Ground state of 28 particles with the Yukawa repulsion exp(−0.5r)/r in a 3D harmonic trap

28 identical classical particles move in 3 dimensions, each with the energy U = ρ²/2 at distance ρ from the centre. Each of the 378 pairs adds v = exp(−0.5r)/r, with r the straight-line distance. Enclose the lowest energy E₀ over all configurations.

Bounds are rounded outwards (lower ones down, upper ones up). Gaps come from the printed bounds.

The tangent in r² at r = 2.6 gives v ≥ 0.22536 − 0.017832r² (rounded outwards). As Σ_pairs r² ≤ 28 Σρ², each particle is left with U − 0.499296ρ² ≥ 0, and E₀ ≥ 85.1.

The best of 600 numerical descents (point group C3), with its particles grouped by ρ, and with distances and energies from the unrounded positions:
particles | ρ | nearest r | ΣU | Σv within
4 | 0.84 to 0.87 | 1.36 to 1.41 | 1.4837 | 2.1133
24 | 2.01 to 2.15 | 1.36 to 1.5 | 51.5403 | 32.9308
Pairs between rows add 16.8500. The total, verified and rounded up, gives E₀ ≤ 104.919.

Let K(x, x′) = Σ_m K_m(ρ, ρ′) P_m(cos γ), with Legendre polynomials of the angle γ at the centre. If each K_m is a positive semidefinite form in a few functions of ρ, then Σ_ij K, with i = j included, is a sum of squares. Subtracting it and sharing the one-body terms among the pairs gives E₀ ≥ 378 min [v − 2K(x, x′) + W(x) + W(x′)] with W = [U − K(x, x)]/27. With functions adapted to the trial configuration above, a semidefinite program picks K at sampled positions, and the minimum is then bounded rigorously on small cells, and far out by the growth of U. Its dual, the relaxed optimum, is a pair distribution that no configuration need have. The table gives its (uncertified) particle count and mean ρ in zones cut midway between the rows above. Gaps are relative to 28a|v′(a)| = 16.4, with a = 1.43 the median nearest distance.
functions for m = 0, 1, … | relaxed optimum | lower bound | gap | seconds
3 1 1 1 | 2.21 at 0.97, 25.79 at 1.81 | 94.3 | 65% | 5.6
4 2 2 1 1 1 | 0.84 at 0.62, 27.16 at 1.9 | 101.92 | 18% | 7.0
5 3 3 2 2 1 1 1 | 2.96 at 0.8, 25.04 at 2.02 | 104.448 | 2.9% | 5.7
6 4 4 3 3 2 2 2 1 1 | 3.64 at 0.83, 24.36 at 2.06 | 104.804 | 0.70% | 8.8
7 5 5 4 4 3 3 2 2 2 1 1 1 | 3.79 at 0.85, 24.21 at 2.06 | 104.830 | 0.54% | 6.4

A harmonic costs nothing on a thin shell where its own sum vanishes. On the trial's largest row, the unrounded angles give Σ_ij P_m(cos γ) = 0.01, 0.0008, 0.15, 0.25, 0.07, 0.78, 0.08, 55.16, 103.77, 18.72, 0.47, 11.08 for m = 1 to 12. Of the best kernel's gap of 0.089 (with shares from unrounded values), 15% is the trial's Σ_ij K, led by m = 6 (6%) and m = 4 (4%). Passing from sampled positions to whole cells loses 17%, and the rest is pairs above the minimum.

The number n of particles with ρ < 1.4375 is 4 in the trial and 3.79 in the best kernel's relaxed optimum. Once n is fixed, pairs with two, one or no particles there can have separate minima. For n = 4 a new kernel gives 6 × 0.279171 + 96 × 0.277566 + 276 × 0.277233 ≥ 104.837. One more kernel is made for n = 0 to 3 together and one for n = 5 to 28 together (24 s in all), and each n takes the best bound from any kernel, the earlier ones included:
n | E, at least
0 to 1 | 104.957
2 | 104.906
3 | 104.855
4 | 104.837
5 | 104.889
6 | 104.958
7 to 28 | 105.028
Bounds above 104.919 rule out all but n = 2 to 5 for a ground state. In all, 104.837 ≤ E₀ ≤ 104.919, a gap of 0.50% against the tangent's 121%.